He⁺ in a hard sphere with a field gradient and a magnetic field

In atomic units and without spin, H = ½(p + A)² − 2/r + 5(2z² − x² − y²), with A = 4(−y, x, 0), in the continuum ball r < 1, with ψ = 0 at its wall. Enclose E, the lowest level with L_z = −1 and odd parity in z. Levels are counted within that sector.

Bounds are rounded outwards (lower ones and floors down, upper ones up). Gaps come from the printed numbers.

Split off U = 5(2z² − x² − y²) + 8(x² + y²), which is at least −5 in the ball. The rest, including 4L_z, separates, and local energies bound its first levels:
level | orbital | at least | with U = −5
1 | 3d | 9.31 | 4.31
2 | 5g | 26.58 | 21.58
3 | 4d | 33.25 | 28.25
4 | 7i | 48.55 | 43.55

Try f = r²(1 − r)Y(2, −1), where Y(ℓ, m) are normalized spherical harmonics with Condon–Shortley signs.
  (2z² − x² − y²)Y(2, −1) = r²[(2/7)Y(2, −1) + (2√6/7)Y(4, −1)], and ⟨r²⟩ = 28/55.
  (x² + y²)Y(2, −1) = r²[(4/7)Y(2, −1) − (2√6/21)Y(4, −1)], and ⟨r²⟩ = 28/55.
With ⟨½p²⟩ = 18 and ⟨1/r⟩ = 3/2, E ≤ 18 − 3 − 4 + 8/11 + 128/55 ≤ 14.06, and the variance is 157.0. Temple's bound E ≥ ⟨H⟩ − variance/(ρ − ⟨H⟩) needs a floor ρ under level 2 but above ⟨H⟩, and 21.58 is one.

To raise it, replace U by sU − 5(1 − s), so that every level rises with s. A floor ρ for one level then stays valid at larger s. There, each negative root of (H − ρ)v = μ(H − ρ)²v in a basis gives a floor ρ + 1/μ for one of the levels below (Lehmann). With 56 polynomials, and each s chosen beforehand from their Ritz values:
s | floor used | new floors, from level 1 | seconds, given the matrices
1 | 43.55 for level 4 | 11.79, 29.82, 35.52 | 0.004
With ρ = 29.82 as the floor for level 2, the single function f gives about 14.055 − 157.0/15.77, so E ≥ 4.0. Four orthogonal functions, each normalized, do better:
function | row of H | row of H² | coefficient
r²(1 − r)Y(2, −1) | 14.055, 8.343, 0.885, 0 | 354.520, 862.803, 50.419, 27.276 | 100
r²(1 − r)(r − 7/10)Y(2, −1) | 8.343, 43.232, 0.549, 0.679 | 862.803, 3658.548, 68.846, 118.693 | −23
r⁴(1 − r)Y(4, −1) | 0.885, 0.549, 36.400, 18.945 | 50.419, 68.846, 2241.776, 4463.822 | −5
r⁴(1 − r)(r − 11/14)Y(4, −1) | 0, 0.679, 18.945, 85.995 | 27.276, 118.693, 4463.822, 16039.000 | 1
That mixture has ⟨H⟩ ≈ 125058.509/10555 ≈ 11.848, ⟨H²⟩ ≈ 1504534.174/10555 ≈ 142.542 and variance 2.17, so 11.72 ≤ E ≤ 11.85.

Lehmann's lower bound is Temple's for the best mixture. Here it and Ritz's upper bound use polynomials in r, x, y and z that vanish at the wall, and Δ ≈ 18.0 is the distance to level 2.
degree | functions | Lehmann from 21.58 | Lehmann from 29.82 | Ritz | gap/Δ | seconds, given the matrices
3 | 1 | −7 | 4.0 | 14.1 | 0.56 | 0.004
4 | 2 | 11.62 | 11.73 | 11.84 | 0.0061 | 0.004
5 | 4 | 11.66 | 11.745 | 11.816 | 0.0039 | 0.004
6 | 6 | 11.7893 | 11.7929 | 11.7953 | 1.3e-4 | 0.004
7 | 9 | 11.79422 | 11.79471 | 11.79498 | 1.5e-5 | 0.004
9 | 16 | 11.79492370 | 11.79492419 | 11.79492464 | 2.5e-8 | 0.004

The best function has ⟨2z² − x² − y²⟩ ≈ 0.0926 (f has 0.145) and ⟨x² + y²⟩ ≈ 0.244 (f has 0.291), and its largest weights are 0.9983 on Y(2, −1), 0.0016 on Y(4, −1) and 8.5e-7 on Y(6, −1) (uncertified).

Scaling the applied fields:
factor | steps in s | level 2's floor before | after | lower | upper
0.1 | 0 | 29.68 | 29.68 | 12.9891 | 12.9892
0.3 | 1 | 27.88 | 29.91 | 12.4582 | 12.4583
0.7 | 1 | 24.28 | 29.60 | 11.8520 | 11.8521
1 | 1 | 21.58 | 29.82 | 11.7949 | 11.7950
1.3 | 1 | 18.88 | 30.42 | 12.0615 | 12.0616